Counting the levels of a Coulomb-plus-two-thirds-power potential for strangeonium

In the continuum in three dimensions, H = −2∇² + V(r), in GeV and GeV⁻¹, for two quarks of mass 0.5, with V(r) = −0.4/r + 0.4r^(2/3). For E = 3, 2.6 and 2, limit the number N(ℓ) of levels below E with angular momentum ℓ, and the total Σ(2ℓ + 1)N(ℓ).

Limits and their constants are rounded outwards to the digits shown (lower ones down, upper ones up), before being turned into whole counts; bounds on q may have an extra margin. The tables' limits and the percentages come from the printed numbers.

In t = ln r, N(ℓ) counts the levels of −d²/dt² − q below −λ², where λ = ℓ + ½ and q = r²(E − V)/2. At E = 3, q = 0.2r + 1.5r² − 0.2r^(8/3), which peaks at r ≈ 13 and vanishes at 20.7. As q ≤ 69.43 ≤ 8.5², only ℓ ≤ 7 can count (Hardy). Each nodal interval needs its own share of ∫q₊^p dt, where q₊ = max(q, 0) (Bargmann for p = 1, otherwise Glaser–Martin–Grosse–Thirring):
∫q₊ dt ≈ 83.229, times 1/2, gives N ≤ 41.62/λ
∫q₊² dt ≈ 3899.0, times 3/16, gives N ≤ 731.1/λ³
∫q₊⁴ dt ≈ 1.2980×10⁷, times 945/8192, gives N ≤ 1498000/λ⁷
∫√q₊ dt ≈ 15.590, times 2/π, gives N ≤ 9.93, as V is monotonic (Calogero–Cohn)
Solvable wells in t, with y ∝ r^b, give both limits. Morse's c + A(2y − y²) has ⌈(√A − √(λ² − c))/|b| − ½⌉ levels. Pöschl and Teller's c + Ay/(1 + y)² has ⌈(√(A + b²/4) − 2√(λ² − c))/b − ½⌉ levels. A negative count means none. Interval arithmetic proves:
(a) Aimed at ℓ = 5, y = (r/13)^(3/2) allows q ≥ −9.27 + 76(2y − y²), so N ≥ ⌈5.311 − 2√(λ² + 9.27)/3⌉.
(b) Aimed at ℓ = 0, y = (r/13)² allows q ≥ −0.08 + 69(2y − y²), so N ≥ ⌈3.653 − √(λ² + 0.08)/2⌉.
(c) Aimed at ℓ = 5, y = (r/12)⁴ allows q ≤ 17.94 + 244y/(1 + y)², so N ≤ ⌈3.438 − √(λ² − 17.94)/2⌉ for λ² > 17.94.
(d) Aimed at ℓ = 0, y = (r/13)^(5/4) allows q ≤ 0.01 + 71(2y − y²), so N ≤ ⌈6.241 − 4√(λ² − 0.01)/5⌉.
The table has the three integral limits that depend on λ, which are to be rounded down, and the lettered ones, which are to be rounded up. Then come the range that all the limits prove, Calogero and Cohn's included, and the true N from a validated node count.
ℓ | p=1 | p=2 | p=4 | (a) | (b) | (c) | (d) | proved | N
0 | 83.3 | 5850 | 192000000 | 3.25 | 3.36 | none | 5.85 | 4–6 | 5
1 | 27.8 | 217 | 87700 | 3.04 | 2.88 | none | 5.05 | 4–6 | 4
2 | 16.7 | 46.8 | 2460 | 2.68 | 2.39 | none | 4.25 | 3–5 | 3
3 | 11.9 | 17.1 | 233 | 2.21 | 1.89 | none | 3.45 | 3–4 | 3
4 | 9.25 | 8.03 | 40.1 | 1.68 | 1.39 | 2.68 | 2.65 | 2–3 | 2
5 | 7.57 | 4.40 | 9.84 | 1.12 | 0.89 | 1.69 | 1.85 | 2 | 2
6 | 6.41 | 2.67 | 3.06 | 0.52 | 0.39 | 0.98 | 1.05 | 1 | 1
7 | 5.55 | 1.74 | 1.13 | −0.09 | −0.10 | 0.35 | 0.25 | 0–1 | 1
The total, 121, is bracketed by 4 + 12 + 15 + 21 + 18 + 22 + 13 = 105 and 6 + 18 + 25 + 28 + 27 + 22 + 13 + 15 = 154. For ℓ ≤ 7, Bargmann alone allows 632, and all the integrals 301. Numerically, as λ rises from ½, N drops at λ ≈ 0.73, 2.49, 4.20, 5.87 and 7.52. These have Σλ ≈ 20.81 and Σλ³ ≈ 717.4, which are 50% and 98% of their Lieb–Thirring limits, 41.62 and 731.1.

At E = 2.6, q = 0.2r + 1.3r² − 0.2r^(8/3), which peaks at r ≈ 11 and vanishes at 16.8. As q ≤ 39.82 ≤ 6.5², only ℓ ≤ 5 can count. The integrals are about 47.964, 1287.0, 1408900 and 11.927, so N ≤ 23.99/λ, 241.4/λ³, 162600/λ⁷ and 7.60.
(a) Aimed at ℓ = 4, y = (r/11)^(3/2) allows q ≥ −11.45 + 51(2y − y²), so N ≥ ⌈4.260 − 2√(λ² + 11.45)/3⌉.
(b) Aimed at ℓ = 0, y = (r/10)^(3/2) allows q ≥ −2.03 + 35(2y − y²), so N ≥ ⌈3.444 − 2√(λ² + 2.03)/3⌉.
(c) Aimed at ℓ = 4, y = (r/10)⁴ allows q ≤ 12.58 + 120y/(1 + y)², so N ≤ ⌈2.284 − √(λ² − 12.58)/2⌉ for λ² > 12.58.
(d) Aimed at ℓ = 0, y = (r/11)^(5/4) allows q ≤ 0.01 + 40(2y − y²), so N ≤ ⌈4.560 − 4√(λ² − 0.01)/5⌉.
ℓ | p=1 | p=2 | p=4 | (a) | (b) | (c) | (d) | proved | N
0 | 47.98 | 1940 | 20900000 | 1.97 | 2.43 | none | 4.17 | 3–5 | 3
1 | 15.994 | 71.6 | 9520 | 1.79 | 2.06 | none | 3.37 | 3–4 | 3
2 | 9.60 | 15.5 | 267 | 1.45 | 1.52 | none | 2.57 | 2–3 | 2
3 | 6.86 | 5.64 | 25.3 | 1.01 | 0.92 | none | 1.77 | 2 | 2
4 | 5.34 | 2.65 | 4.36 | 0.50 | 0.29 | 0.90 | 0.97 | 1 | 1
5 | 4.37 | 1.46 | 1.07 | −0.05 | −0.35 | 0.19 | 0.17 | 0–1 | 0
The total, 45, is bracketed by 3 + 9 + 10 + 14 + 9 = 45 and 5 + 12 + 15 + 14 + 9 + 11 = 66.

At E = 2, q = 0.2r + r² − 0.2r^(8/3), which peaks at r ≈ 7.4 and vanishes at 11.5. As q ≤ 14.66 ≤ 4.5², only ℓ ≤ 3 can count. The integrals are about 17.891, 175.93, 26042 and 7.4255, so N ≤ 8.946/λ, 32.99/λ³, 3005/λ⁷ and 4.73.
(a) Aimed at ℓ = 2, y = (r/7.4)^(3/2) allows q ≥ −2.36 + 17(2y − y²), so N ≥ ⌈2.248 − 2√(λ² + 2.36)/3⌉.
(b) Aimed at ℓ = 0, y = (r/7)^(3/2) allows q ≥ −0.91 + 14(2y − y²), so N ≥ ⌈1.994 − 2√(λ² + 0.91)/3⌉.
(c) Aimed at ℓ = 2, y = (r/6.7)⁴ allows q ≤ 4.22 + 48y/(1 + y)², so N ≤ ⌈1.303 − √(λ² − 4.22)/2⌉ for λ² > 4.22.
(d) Aimed at ℓ = 0, y = (r/7)^(5/4) allows q ≤ 0.01 + 15(2y − y²), so N ≤ ⌈2.599 − 4√(λ² − 0.01)/5⌉.
ℓ | p=1 | p=2 | p=4 | (a) | (b) | (c) | (d) | proved | N
0 | 17.9 | 264 | 385000 | 1.17 | 1.27 | none | 2.21 | 2–3 | 2
1 | 5.97 | 9.78 | 176 | 0.81 | 0.80 | none | 1.41 | 1–2 | 1
2 | 3.58 | 2.12 | 4.93 | 0.29 | 0.21 | 0.60 | 0.61 | 1 | 1
3 | 2.56 | 0.77 | 0.47 | −0.31 | −0.43 | −0.11 | −0.19 | 0 | 0
The total, 10, is bracketed by 2 + 3 + 5 = 10 and 3 + 6 + 5 = 14.